A trapped particle with a non-parabolic dispersion

(a) A particle in three dimensions has the energy K + 9r², with ħ = 1 and K = 9p⁶/4 + 9p²/2, where p is the size of its momentum. Enclose its lowest level, written 9E₀.
(b) Enclose its lowest level with angular momentum ℓ = 1, written 9E₀. The rest is as in (a).

Bounds are rounded outwards (lower ones down, upper ones up). Gaps and percentages come from the rounded numbers as printed.

(a) In momentum space the trap acts as the kinetic energy and K as the potential. Renaming p as r and dividing by 9 gives H = −∇² + V. Here V = r⁶/4 + r²/2. The ground state has no node, so work among radial states. Here ∇²ψ = ψ″ + 2ψ′/r, with weight r².

For real W(r), integrating ‖ψ′ + Wψ‖² by parts gives H = A†A + U, with A = d/dr + W and U = V + div W − W², where div W = W′ + 2W/r (it is enough to treat ψ that vanish near r = 0). As A†A ≥ 0, E₀ ≥ inf U, and a number lies under U if the difference can be written with no negative term.

With W = ar, U = r⁶/4 + (1/2 − a²)r² + 3a, and inf U is largest near a = 1.25. For W = 4r/3,
  div W = 4 and W² = 16r²/9
  U = r⁶/4 − 23r²/18 + 4
  U − 23/8 = r⁶/4 − 23r²/18 + 9/8 = (r² − 4/3)²(r²/4 + 11/18) + (1/18)(r² − 5/6)² ≥ 0
so E₀ ≥ 23/8 = 2.875.

With W = br³ + ar, U = (1/4 − b²)r⁶ − 2abr⁴ + (−a² + 5b + 1/2)r² + 3a, and inf U is largest near a = 1.15 and b = 0.257. For W = r³/4 + 23r/20,
  div W = 5r²/4 + 69/20 and W² = r⁶/16 + 23r⁴/40 + 529r²/400
  U = 3r⁶/16 − 23r⁴/40 + 171r²/400 + 69/20
  U − 137/40 = 3r⁶/16 − 23r⁴/40 + 171r²/400 + 1/40 = (3/16)r²(r² − 31/20)² + (1/160)(r² − 2)² + 13r²/6400 ≥ 0
so E₀ ≥ 137/40 = 3.425.

Upper bound. The mean energy of any trial state is at least E₀. The state ψ = e^(−ar²/2) has ⟨rⁿ⁺²⟩/⟨rⁿ⟩ = (n + 3)/(2a), and kinetic energy 3a/2. So ⟨H⟩ = 3a/2 + 105/(32a³) + 3/(4a), which has a minimum near a = 1.68, and a = 5/3 gives E₀ ≤ 5/2 + 567/800 + 9/20 = 2927/800 < 3.659.

A more flexible state does better. Take ψ = (1 + r²)φ with φ = e^(−5r²/4), so that ψ′/φ = −5r³/2 − r/2. Averaging over the normalized φ², ⟨rⁿ⁺²⟩/⟨rⁿ⟩ = (n + 3)/5, so ⟨r²⟩ = 3/5, ⟨r⁴⟩ = 3/5, ⟨r⁶⟩ = 21/25, ⟨r⁸⟩ = 189/125 and ⟨r¹⁰⟩ = 2079/625. Then
  norm = ⟨r⁴ + 2r² + 1⟩ = 3/5 + 6/5 + 1 = 14/5
  kinetic = ⟨25r⁶/4 + 5r⁴/2 + r²/4⟩ = 21/4 + 3/2 + 3/20 = 69/10
  potential = ⟨r¹⁰/4 + r⁸/2 + 3r⁶/4 + r⁴ + r²/2⟩ = 2079/2500 + 189/250 + 63/100 + 3/5 + 3/10 = 3897/1250
and E₀ ≤ (69/10 + 3897/1250)/(14/5) = 6261/1750 < 3.578.

So 3.425 ≤ E₀ ≤ 3.578, a gap of 4.3% of the zero-point energy. Numerically (uncertified) E₀ ≈ 3.5591. On the same scale the lower bounds 2.875 and 3.425 miss it by 19% and 3.8%, and the upper bounds 3.659 and 3.578 by 2.8% and 0.53%.

(b) Here V = r⁶/4 + r²/2. Writing ψ = rYf(r), with Y a spherical harmonic, makes f a radial function in 5 dimensions, with ∇²f = f″ + 4f′/r and weight r⁴.

For real W(r), integrating ‖f′ + Wf‖² by parts gives H = A†A + U, with A = d/dr + W and U = V + div W − W², where div W = W′ + 4W/r (it is enough to treat f that vanish near r = 0).

With W = ar, U = r⁶/4 + (1/2 − a²)r² + 5a, and inf U is largest near a = 1.56. For W = 3r/2,
  div W = 15/2 and W² = 9r²/4
  U = r⁶/4 − 7r²/4 + 15/2
  U − 17/3 = r⁶/4 − 7r²/4 + 11/6 = (r² − 5/3)²(r²/4 + 11/24) + (3/8)(r² − 11/9)² ≥ 0
so E₀ ≥ 17/3 > 5.666.

Upper bound. The state f = e^(−ar²/2) has ⟨rⁿ⁺²⟩/⟨rⁿ⟩ = (n + 5)/(2a), and kinetic energy 5a/2. So ⟨H⟩ = 5a/2 + 315/(32a³) + 5/(4a), which has a minimum near a = 1.92, and a = 2 gives E₀ ≤ 5 + 315/256 + 5/8 = 1755/256 < 6.856.

A more flexible state does better. Take f = (1 + 3r²/4)φ with φ = e^(−5r²/4), so that f′/φ = −15r³/8 − r. Averaging over the normalized φ², ⟨rⁿ⁺²⟩/⟨rⁿ⟩ = (n + 5)/5, so ⟨r²⟩ = 1, ⟨r⁴⟩ = 7/5, ⟨r⁶⟩ = 63/25, ⟨r⁸⟩ = 693/125 and ⟨r¹⁰⟩ = 9009/625. Then
  norm = ⟨9r⁴/16 + 3r²/2 + 1⟩ = 63/80 + 3/2 + 1 = 263/80
  kinetic = ⟨225r⁶/64 + 15r⁴/4 + r²⟩ = 567/64 + 21/4 + 1 = 967/64
  potential = ⟨9r¹⁰/64 + 3r⁸/8 + 17r⁶/32 + 3r⁴/4 + r²/2⟩ = 81081/40000 + 2079/1000 + 1071/800 + 21/20 + 1/2 = 279791/40000
and E₀ ≤ (967/64 + 279791/40000)/(263/80) < 6.724.

So 5.666 ≤ E₀ ≤ 6.724, a gap of 16% of the height above the bottom of the well. Numerically (uncertified) E₀ ≈ 6.6861. On the same scale the lower bound misses it by 15%, and the upper bounds 6.856 and 6.724 by 2.5% and 0.57%.